Bound states of a tree with seven attractive vertices and two leads

The wires are AB, CD, DE, DG, EF, FH, HI, HK, IJ, JM, MN of length 1; BC, JL of length 2. Half-infinite leads start at F and I. A continuous ψ has the energy ∫ψ′² + Σαψ(vertex)², with α = −3 at C, E and M; α = −2 at B, D, F and G; α = 0 at A, I, J, K and L; α = 2 at H and N. Count the levels λ = −κ² below the continuum, and bound them.

Bounds on λ and κ are rounded outwards (lower ones down, upper ones up), and for the supersolution κ coth κℓ is rounded down and κ/sinh κℓ up. Percentages come from the printed bounds, and are rounded up.

For given vertex values, named after the vertices, the least energy is approached with ψ linear on the wires and nearly constant on the leads:

A² − B²/2 − 3C²/2 + D² − E² − G² + 5H² + 2I² + 5J²/2 + K² + L²/2 − M² + 3N² − 2AB − BC − 2CD − 2DE − 2DG − 2EF − 2FH − 2HI − 2HK − 2IJ − JL − 2JM − 2MN
= (A − B)² − (3/2)(B + C/3)² − (4/3)(C + 3D/4)² − (G + D)² + (11/4)(D − 4E/11)² − (15/11)(E + 11F/15)² + (11/15)(F − 15H/11)² + (K − H)² + (29/11)(H − 11I/29)² + (47/29)(I − 29J/47)² + (1/2)(L − J)² + (65/47)(J − 47M/65)² − (112/65)(M + 65N/112)² + (401/112)N².

With five negative squares, there are exactly five negative levels.

Cutting every wire at its midpoint lowers all levels, and forcing ψ = 0 at a vertex's neighbours raises the lowest. Either way, each attractive vertex is left at the centre of a star, whose κ solves one equation.

vertex | cut star | pinned star
B | κ[tanh(κ/2) + tanh(κ)] = 2, κ ≤ 1.362 | κ[coth(κ) + coth(2κ)] = 2, κ ≥ 0.742
C | κ[tanh(κ/2) + tanh(κ)] = 3, κ ≤ 1.803 | κ[coth(κ) + coth(2κ)] = 3, κ ≥ 1.4
D | κ[3 tanh(κ/2)] = 2, κ ≤ 1.223 | unbound: Σ1/ℓ = 3 ≥ 2
E, M | κ[2 tanh(κ/2)] = 3, κ ≤ 1.981 | κ[2 coth(κ)] = 3, κ ≥ 1.28
F | κ[1 + 2 tanh(κ/2)] = 2, κ ≤ 1.028 | unbound: Σ1/ℓ = 2 ≥ 2
G | κ[tanh(κ/2)] = 2, κ ≤ 2.4 | κ[coth(κ)] = 2, κ ≥ 1.91

So −5.76 ≤ λ₁ ≤ −3.64.

For given vertex values, the least energy plus κ²∫ψ² is a quadratic form. Its matrix Q has the diagonal α + κ×(leads) + Σκ coth κℓ and the off-diagonals −κ/sinh κℓ. At κ = 2.01, (κ coth κℓ, κ/sinh κℓ) is (2.083, 0.549) for ℓ = 1; (2.011, 0.073) for ℓ = 2. Rounded down and applied to (1, 1, 9, 17, 9, 2, 113, 1, 1, 1, 1, 1, 1, 1), Q gives

A: 2.083×1 − 0.549×1 = 1.534
B: 2.094×1 − 0.549×1 − 0.073×9 = 0.888
C: 1.094×9 − 0.073×1 − 0.549×17 = 0.44
D: 4.249×17 − 0.549×(9 + 9 + 113) = 0.314
E: 1.166×9 − 0.549×(17 + 2) = 0.063
F: 4.176×2 − 0.549×(9 + 1) = 2.862
G: 0.083×113 − 0.549×17 = 0.046
H: 8.249×1 − 0.549×(2 + 1 + 1) = 6.053
I: 6.176×1 − 0.549×(1 + 1) = 5.078
J: 6.177×1 − 0.549×(1 + 1) − 0.073×1 = 5.006
K: 2.083×1 − 0.549×1 = 1.534
L: 2.011×1 − 0.073×1 = 1.938
M: 1.166×1 − 0.549×(1 + 1) = 0.068
N: 4.083×1 − 0.549×1 = 3.534

Such a positive vector with no negative row (a supersolution) makes Q positive semidefinite, so λ₁ ≥ −4.0401. In general Q has one negative pivot for each level below −κ². Take the pivots from A to N.

At κ = 2.008 they are 2.08, 1.95, 1.09, 3.97, 1.09, 3.89, 5.5×10⁻⁵, 7.64, 6.13, 6.12, 2.04, 2.01, 1.11, 3.81, and at 2.007 the negative one is G's −0.0010, so −4.0321 ≤ λ₁ ≤ −4.0280.
At κ = 1.539 they are 1.69, 0.949, 0.212, 0.800, −0.224, 5.05, 0.012, 1.78, 4.65, 4.82, 1.40, 1.54, 0.275, 1.95, and at 1.538 the negative ones are E's −0.25 and H's −25, so −2.3686 ≤ λ₂ ≤ −2.3654.
At κ = 1.461 they are 1.63, 0.781, 0.065, −5.03, 0.356, 1.28, −0.333, 6.52, 4.64, 4.61, 1.55, 1.46, 0.143, 0.031, and at 1.46 the negative ones are D's −5.3, G's −0.34 and N's −0.015, so −2.1346 ≤ λ₃ ≤ −2.1316.
At κ = 1.429 they are 1.60, 0.712, 0.0034, −151, 0.209, 0.116, −0.395, 2.29, 4.40, 4.52, 1.36, 1.43, 0.089, −2.33, and at 1.428 the negative ones are D's −353, G's −0.40, H's −0.83 and N's −2.4, so −2.0421 ≤ λ₄ ≤ −2.0391.
At κ = 1.053 they are 1.34, −0.091, 0.175, −1.97, 0.045, −13.8, 0.054, 3.10, 3.52, 3.58, 1.10, 1.07, −0.510, 4.72, and at 1.052 the negative ones are B's −0.093, D's −2.4, E's −0.019, G's −0.16 and M's −0.51, so −1.1089 ≤ λ₅ ≤ −1.1067.

Against those upper bounds, κ² of the deepest cut stars overstates the binding energies by at most 43%, 66%, 85%, 60% and 68%, and the supersolution, with κ set just above the numerical ground state's, overstates the first by at most 0.31%.